The first gap of a non-separable two-dimensional optical lattice, without searching the zone

An atom in the infinite continuum has H = −(∂x² + 0.75∂y²) + V, of period 2π in each coordinate, with

V = −C₁ − 1.5 C₂ + 0.3 C₃
C₁ = cos x
C₂ = cos y
C₃ = cos x cos y

All quantities are dimensionless, and Eₙ(k) is the nth Bloch level. Bound Δ = min E₂(k) − max E₁(k).

Bounds are rounded outwards (lower ones down, upper ones up). Percentages and bounds on Δ come from the printed numbers.

First compare with separable potentials. For factors in [−1, 1], a product falls short of 1 by at most the sum of their shortfalls, and is at most the mean of their squares. Both bounds are exact at the origin:

−1 + cos x + cos y ≤ C₃ ≤ 1/2 + (1/4) cos 2x + (1/4) cos 2y
V ≥ V₋ = −0.3 − 0.7 cos x − 1.2 cos y
V ≤ V₊ = 0.15 − cos x + 0.075 cos 2x − 1.5 cos y + 0.075 cos 2y

Their bands are sums of one-dimensional bands, whose edges are periodic or antiperiodic levels. Leaving out the constants:

axis | V₋: band 1 starts above | V₋: band 2 starts above | V₊: band 1 ends below
x | −0.208 | 0.527 | −0.333
y | −0.585 | 0.469 | −0.774

So E₁ ≤ 0.15 − 0.333 − 0.774 = −0.957 and, exciting along x, E₂ ≥ −0.3 + 0.527 − 0.585 = −0.358. That proves Δ ≥ 0.599.

Next put walls at x, y = ±π. Every Bloch state is allowed by free (Neumann) walls, and every state within hard (Dirichlet) walls obeys any Bloch condition. So at all k, E₂ is at least the second free level N₂, and E₁ at most the first hard level D₁. The box's states separate by parity. Term by term V ≥ −(1×1 + 1.5×1 + 0.3×1) = −2.8, and subdividing the cell proves V ≥ v = −2.21.

The factor cosⁿ(x/2) vanishes on the walls, and has ⟨−∂x²⟩ = n²/(8n − 4) and ⟨cos hx⟩ = n!²/[(n − h)!(n + h)!]. The product with n = 2 and 3 has kinetic energy 1/3 + 27/80, and ⟨C₁⟩ = 2/3, ⟨C₂⟩ = 3/4 and ⟨C₃⟩ = 1/2. So D₁ ≤ −0.970, which with the bound from V₋ gives Δ ≥ 0.612.

N₂ is the least of the second all-even free level and the other parities' lowest ones. To see how one is bounded, take the lowest that is odd only in x.

function | kinetic energy t | mean square
f₁ = sin(x/2) | 0.25 | 1/2
f₂ = sin(x/2) cos y | 1 | 1/4
f₃ = sin(3x/2) | 2.25 | 1/2
f₄ = sin(3x/2) cos y | 3 | 1/4
f₅ = sin(x/2) cos 2y | 3.25 | 1/4
f₆ = sin(3x/2) cos 2y | 5.25 | 1/4

C₁f₁ = −(1/2) f₁ + (1/2) f₃
C₂f₁ = f₂
C₃f₁ = −(1/2) f₂ + (1/2) f₄
Vf₁ = 0.5 f₁ − 1.65 f₂ − 0.5 f₃ + 0.15 f₄
C₁f₂ = −(1/2) f₂ + (1/2) f₄
C₂f₂ = (1/2) f₁ + (1/2) f₅
C₃f₂ = −(1/4) f₁ + (1/4) f₃ − (1/4) f₅ + (1/4) f₆
Vf₂ = −0.825 f₁ + 0.5 f₂ + 0.075 f₃ − 0.5 f₄ − 0.825 f₅ + 0.075 f₆

Orthogonal to f₁ and f₂, H ≥ t + v ≥ 2.25 − 2.21 = 0.04. So E = −0.51 is a lower bound if the Schur complement of H − E on f₁ and f₂ is nonnegative. Each other function lowers that by at most the product of its couplings over t + v − E, which leaves 1/2 × [[a, b], [b, c]], with
a = 1.26 − 0.25/0.55 − 0.01125/1.3 ≥ 0.796
c = 1.005 − 0.005625/0.55 − 0.125/1.3 − 0.3403125/1.55 − 0.0028125/3.55 ≥ 0.678
|b| = |−0.825 + 0.0375/0.55 + 0.0375/1.3| ≤ 0.728
As a > 0 and ac ≥ b², this level is at least −0.51. That is no better than the −0.358 from V₋.

In large bases of sines and cosines, Ritz's method and a Schur complement, with V ≥ −2.21 on the omitted functions, give:

walls | first function | its energy | lowest level | second level
free | 1 | 0 | [−1.054, −1.053] | [0.389, 0.390]
free | sin(y/2) | 0.9375 | [0.079, 0.080] | –
free | sin(x/2) | 0.75 | [−0.25528, −0.25527] | –
free | sin(x/2) sin(y/2) | 1.7625 | [1.017, 1.018] | –
hard | cos(x/2) cos(y/2) | −0.7375 | [−0.99929, −0.99928] | –

So N₂ ≥ −0.25528, from the sin(x/2) level, D₁ ≤ −0.99928, and Δ ≥ 0.74400. Conversely, E₂ ≤ −0.25527 at k = (1/2, 0) and E₁ ≥ −0.99929 at (1/2, 1/2), so Δ ≤ 0.74402. Reflected in the walls, a box's states are Bloch states, and here the walls lose nothing within the precision. Smaller bases, with at least one function for each level, fall short of that upper bound on Δ as follows.

kinetic energy up to | free functions | N₂ ≥ | D₁ ≤ | Δ ≥ | relative shortfall | time
1 | 7 | −1.41 | −0.73 | −0.68 | 191% | 9 ms
2.5 | 13 | −0.48 | −0.98 | 0.50 | 33% | 15 ms
5 | 24 | −0.2582 | −0.9985 | 0.7403 | 0.50% | 8 ms
10 | 44 | −0.25528 | −0.99928 | 0.74400 | 0.0027% | 10 ms

Moving one pair of walls to 0 and 2π gives N₂ ≥ −1.006 and D₁ ≤ −0.251 for x; N₂ ≥ −1.048 and D₁ ≤ 0.114 for y. Each of these fails to separate the bands.